Enclosing the natural occupation numbers of triplet HON

HON lies in the yz plane, with z pointing from O to N and H on the +y side. It has O–H = 0.98 Å, O–N = 1.31 Å and ∠HON = 109°. Ĥ is the Coulomb Hamiltonian of 12 electrons (4 more are frozen) in 9 orbitals: 3a′² 4a′² 5a′² 1a″² 6a′² 7a′¹ 2a″¹ of Hartree–Fock (ROHF) in cc-pVDZ, and the 2 virtual combinations closest to the STO-3G space. Its rounded integrals define a finite-basis problem, not the continuum one. Energies are in mEh, with totals counted from E(ROHF) = −129.804 Eh. The spin-averaged Fock levels are 3a′ −1475 (66% on O), 4a′ −970 (50% on N), 5a′ −699 (64% on O), 1a″ −606 (89% on O), 6a′ −591 (53% on N), 7a′ −151 (94% on N), 2a″ −123 (89% on N), 8a′ 490 (55% on H) and 9a′ 609 (49% on N). Percentages are uncertified weights of orbitals on atoms and, below, of vectors in excitations i → a of the ROHF determinant (only the largest are listed).

ψ is the lowest of 1722 ³A″ states (in Cs), and n₁ ≥ … ≥ n₉ are the eigenvalues of its spin-summed one-electron density matrix. Given sharp floors L under its energy and β under the next level, bound them from the energies E and occupations of trial states φ: configuration interaction truncated by excitation rank. Bounds are rounded outwards. Widths are taken from the printed bounds; other table entries, intermediate steps and diagnostics use unrounded values.

As an exception, sums of occupations come from their rounded bounds. The margin (±) from Weyl's inequality is rounded up.

The second ³A″ level (85% 6a′ → 7a′), rounded down, is β = 172. A verified Cholesky factorization of Ĥ − β plus a rank-one term proves that only ψ lies below it (this step needs the whole matrix, and is not timed below). A converged Temple bound gives L ≈ −73.3141. By Eckart, the angle between φ and ψ has sin²θ ≤ (E − L)/(β − L). Half of any orbital's occupation is a probability, sin²α, and no measurement separates two states by more than their angle, so α moves by at most θ. By min–max this holds for each n_k.

CISD lies 2.6219 above L, so θ ≤ arcsin √(2.6219/245.314) ≈ 0.1036. Its n₈ = 0.0353 has α = 0.1332, so ψ's lies between 2 sin²(0.1332 − θ) and 2 sin²(0.1332 + θ), in [0.001, 0.111]. Its n₅ = 1.9691 has α = 1.4463, so ψ's lies between 2 sin²(1.4463 − θ) and 2 sin²(1.4463 + θ), in [1.897, 2]. Weyl's inequality with the trace distance gives only n₈ = 0.0353 ± 0.207, which does not even prove it positive. The last column divides by the uncertified true n₈ = 0.0388.
φ | dimension | ms to find φ | E − L | θ ≤ | true θ (uncertified) | n₅ of φ | of ψ | n₈ of φ | of ψ | width/n₈
ROHF | 1 | <0.1 | 73.3 | 0.579 | 0.22 | 2 | [1.402, 2] | 0 | [0, 0.598] | 15
CIS | 32 | 0.5 | 68.3 | 0.556 | 0.21 | 1.9957 | [1.357, 2] | 0.0043 | [0, 0.643] | 17
CISD | 250 | 6 | 2.62 | 0.104 | 0.032 | 1.9691 | [1.897, 2] | 0.0353 | [0.001, 0.111] | 2.8
CISDT | 824 | 90 | 1.23 | 0.0710 | 0.020 | 1.9676 | [1.922, 1.994] | 0.0373 | [0.008, 0.086] | 2.0
CISDTQ | 1449 | 660 | 0.0362 | 0.0122 | 0.0029 | 1.9662 | [1.959, 1.973] | 0.0387 | [0.032, 0.046] | 0.36
CISDTQ5 | 1698 | 1100 | 0.000413 | 0.00130 | 0.00029 | 1.9661 | [1.9654, 1.9669] | 0.0388 | [0.0381, 0.0396] | 0.039

With CISDTQ5's θ ≤ 0.00130:
occupation | φ's natural orbital | in φ | α | in ψ
n₁ | 76% 3a′ | 1.9972 | 1.5337 | [1.99705, 1.99744]
n₂ | 65% 4a′ | 1.9941 | 1.5166 | [1.99383, 1.99440]
n₃ | 100% 1a″ | 1.9889 | 1.4962 | [1.98850, 1.98928]
n₄ | 52% 5a′ | 1.9765 | 1.4621 | [1.9758, 1.9771]
n₅ | 56% 6a′ | 1.9661 | 1.4403 | [1.9654, 1.9669]
n₆ | 100% 2a″ | 1.0102 | 0.7905 | [1.0076, 1.0128]
n₇ | 100% 7a′ | 1.0037 | 0.7872 | [1.0010, 1.0063]
n₈ | 87% 9a′ | 0.0388 | 0.1398 | [0.0381, 0.0396]
n₉ | 87% 8a′ | 0.0244 | 0.1108 | [0.0238, 0.0251]

The weak occupations, from n₈ on, add up to [0.0619, 0.0647], while 12 less the others gives [0.055, 0.071]. Between 0.02 and 1.98, a common rule for choosing active orbitals, lie n₄ to n₉, and provably no others. Lowering L by 0.1 would widen n₈ to [0.028, 0.051], by 1 to [0.011, 0.082] and by 10 to [0, 0.222].

Varying O–N, with new orbitals, CISDTQ5 gives:
O–N | E − L | β − L | θ ≤ | n₅ of φ | of ψ | n₈ of φ | of ψ
1.10 Å | 0.000670 | 272 | 0.00158 | 1.9757 (4a′) | [1.9750, 1.9765] | 0.0253 (8a′) | [0.0246, 0.0261]
1.31 Å | 0.000413 | 245 | 0.00130 | 1.9661 (6a′) | [1.9654, 1.9669] | 0.0388 (9a′) | [0.0381, 0.0396]
1.50 Å | 0.000197 | 220 | 0.000947 | 1.9361 (6a′) | [1.9354, 1.9368] | 0.0703 (8a′) | [0.0696, 0.0711]
1.80 Å | 4.79×10⁻⁵ | 167 | 0.000536 | 1.8275 (6a′) | [1.8269, 1.8282] | 0.1781 (8a′) | [0.1774, 0.1787]

So n₈ rises at each step from 1.10 Å to 1.80 Å.